Ising model on the centred rectangular lattice, with J₁, J₃, W and h

The infinite centred rectangular lattice consists of the integer points (x, y) with x + y even, with metric R² = x² + 2y². Each site has a spin σ = ±1, and H = Σ J σᵢσⱼ + Σ W σᵢσⱼσₖ − Σ h σᵢ, counting each pair once, with couplings labelled by symmetry class. W acts on every image of the triangle (0,0), (1,1), (0,2) (2 per site).

class | R² | example | pairs per site
1 | 3 | (0,0) to (1,1) | 2
3 | 8 | (0,0) to (0,2) | 1

Bound the ground-state energy per site, E₀, for (J₁, J₃, W, h) = (3, 2, −1, 1), (3, 2, 1, 2), (−6, 7, 2, 3), (3, −1, 1, 1) and (−4, 1, 1, 4).

With spatial averages M = ⟨σ⟩, C = ⟨σᵢσⱼ⟩ and T = ⟨σᵢσⱼσₖ⟩, the energy per site is E = 2J₁C₁ + J₃C₃ + 2WT − hM. An inequality that holds in every state of a small cluster can be averaged over all the cluster's symmetry images. That makes it a linear constraint on these moments in any configuration, periodic or not. Below, a, b, c, … are the values on a cluster's sites, in order, and brackets give the classes of their pairs. Each step adds a constraint that the last optimum violates, and minimizes E again. The steps were picked from a wider search, with the final certificate known.

For (3, 2, −1, 1), E = −M + 6C₁ + 2C₃ − 2T. Term by term, E ≥ −11 at the moments (M, C₁, C₃, T) = (1, −1, −1, 1).
On the pair a (0,0), b (1,1) [in class 1], L₁ = ⟨(1−a)(1−b)⟩ = 1 − 2M + C₁ ≥ 0. It was −2 at the last optimum; now linear programming gives E ≥ −10 at (0, −1, −1, 1).
On the triangle a (0,0), b (1,1), c (0,2) [ab, bc in class 1; ac in 3], ⟨(a+b+c)²⟩ = 3 + 4C₁ + 2C₃ ≥ 1, as the sum is odd, so L₂ = 1 + 2C₁ + C₃ ≥ 0. It was −2; now E ≥ −6 at (0, −1, 1, 1).
On (0,0), (1,1), (0,2) [ab, bc in 1; ac in 3; abc in T], L₃ = ⟨(1−a)(1−b)(1−c)⟩ = 1 − 3M + 2C₁ + C₃ − T ≥ 0. It was −1; now E ≥ −17/3 at (−1/3, −1, 1, 1).
On the sites of L₁, L₄ = ⟨(1+a)(1+b)⟩ = 1 + 2M + C₁ ≥ 0. It was −2/3; now E ≥ −13/3 at (−1/3, −1/3, −1/3, 1).
The certificate is E + 13/3 = (1/3)L₂ + (5/3)L₃ + 2L₄ + (1/3)(1 − T), in which no term is negative. From above, a search of periodic cells suggests σ = +1 only where y ≡ 0 mod 3 (3-site cell). Per cell 4 of 6 and 2 of 3 pairs are antiparallel, which matches the optimum, so E₀ = −13/3.
Relative to the ordering energy (a uniformly random configuration’s energy minus this one’s), 13/3, the gap went 154%, 131%, 38%, 31%, 0, and dropping one constraint reopens it to 2.2% (L₂), 38% (L₃) or 31% (L₄). For general couplings the multipliers are (7J₃ − 4J₁ − h)/3 on L₂, (4J₁ − 4J₃ + h)/3 on L₃, 2J₁ − 2J₃ on L₄ and (4J₃ − 4J₁ − 6W − h)/3 on (1 − T). Varying h alone, the proof holds for −4 ≤ h ≤ 2. Above 2 the structure is beaten by σ = −1 only where x ≡ 0 mod 2 (2-site cell), with moments (0, −1, 1, 0).

For (3, 2, 1, 2), E = −2M + 6C₁ + 2C₃ + 2T. With L₁ to L₄, E ≥ −6 at (0, −1, 1, −1).
On (0,0), (1,1), (0,2) [ac in class 3; abc in T], ⟨(1−a)(1−b)(1+c) + (1+a)(1−b)(1−c)⟩ = 2 − 2M − 2C₃ + 2T, so L₅ = 1 − M − C₃ + T ≥ 0. It was −1; now E ≥ −16/3 at (1/3, −1/3, −1/3, −1).
The certificate is E + 16/3 = (2/3)L₁ + (8/3)L₂ + (2/3)L₅ + (4/3)(1 + T). Take σ = −1 only where y ≡ 0 mod 3 (3-site cell). Per cell 4 of 6 and 2 of 3 pairs are antiparallel, which matches the optimum, so E₀ = −16/3.
Relative to the ordering energy, 16/3, the gap went 13%, 0, and dropping one constraint reopens it to 50% (L₂) or 13% (L₅). Dropping just L₁ costs nothing. The simpler choice of σ = −1 only where x ≡ 0 mod 2 (2-site cell) has moments (0, −1, 1, 0), so the certificate's nonzero term is 1 + T = 1, and it lies (4/3)·1 = 4/3 above the lower bound.

For (−6, 7, 2, 3), E = −3M − 12C₁ + 7C₃ + 4T. With L₁ to L₅, E ≥ −26 at (1, 1, −1, −1).
On (0,0), (0,2) [in class 3], L₆ = ⟨(1−a)(1−b)⟩ = 1 − 2M + C₃ ≥ 0. It was −2; now E ≥ −23 at (0, 1, −1, −1).
On the sites of L₂, (a−b+c)² ≥ 1 gives L₇ = 1 − 2C₁ + C₃ ≥ 0. It was −2; now E ≥ −34/3 at (1/3, 1/3, −1/3, −1).
On the sites of L₃, L₈ = ⟨(1−a)(1+b)(1−c)⟩ = 1 − M − 2C₁ + C₃ + T ≥ 0. It was −4/3; now E ≥ −15/2 at (−1/2, 0, −1, −1/2).
On the sites of L₆, L₉ = ⟨(1+a)(1+b)⟩ = 1 + 2M + C₃ ≥ 0. It was −1; now E ≥ −7 at (0, 0, −1, 0).
The certificate is E + 7 = 2L₇ + 4L₈ + (1/2)L₉ + (1/2)(1 + C₃). Take σ = −1 only where x − y ≡ 0 mod 4 (2-site cell). Per cell 2 of 4 and 2 of 2 pairs are antiparallel, which matches the optimum, so E₀ = −7.
Relative to the ordering energy, 7, the gap went 271%, 229%, 62%, 7.1%, 0, and dropping one constraint reopens it to 33% (L₇), 62% (L₈) or 7.1% (L₉). As T = −L₇ + L₈ + (1/2)L₉ − (1/2)(1 + C₃), any configuration within ε of E₀ has −ε ≤ T ≤ ε.

For (3, −1, 1, 1), E = −M + 6C₁ − C₃ + 2T. With L₁ to L₉, E ≥ −7 at (0, −1, 1, 0).
The certificate is E + 7 = L₂ + (1/2)L₄ + 2L₅ + (7/2)(1 + C₁). Take σ = −1 only where x ≡ 0 mod 2 (2-site cell). Per cell 4 of 4 and 0 of 2 pairs are antiparallel, which matches the optimum, so E₀ = −7.
Relative to the ordering energy, 7, dropping one constraint reopens the gap to 14% (L₂), 14% (L₄) or 29% (L₅). For general couplings the multipliers are J₃ + 2W on L₂, (2W − h)/2 on L₄, 2W on L₅ and (4J₁ − 4J₃ − 10W + h)/2 on (1 + C₁). Varying h alone, the proof holds for −6 ≤ h ≤ 2.

For (−4, 1, 1, 4), E = −4M − 8C₁ + C₃ + 2T. With L₁ to L₉, E ≥ −9 at (1, 1, 1, 1).
The certificate is E + 9 = 2L₈ + 2(1 − M) + 4(1 − C₁) + (1 − C₃). Take σ = +1 everywhere. Per cell 0 of 2 and 0 of 1 pairs are antiparallel, which matches the optimum, so E₀ = −9.
As T = 1 + L₈ − (1 − M) − 2(1 − C₁) + (1 − C₃), and T ≤ 1 always, any configuration within ε of E₀ has 1 − (1/2)ε ≤ T ≤ 1.

The searches whose results were kept took 0.4 s.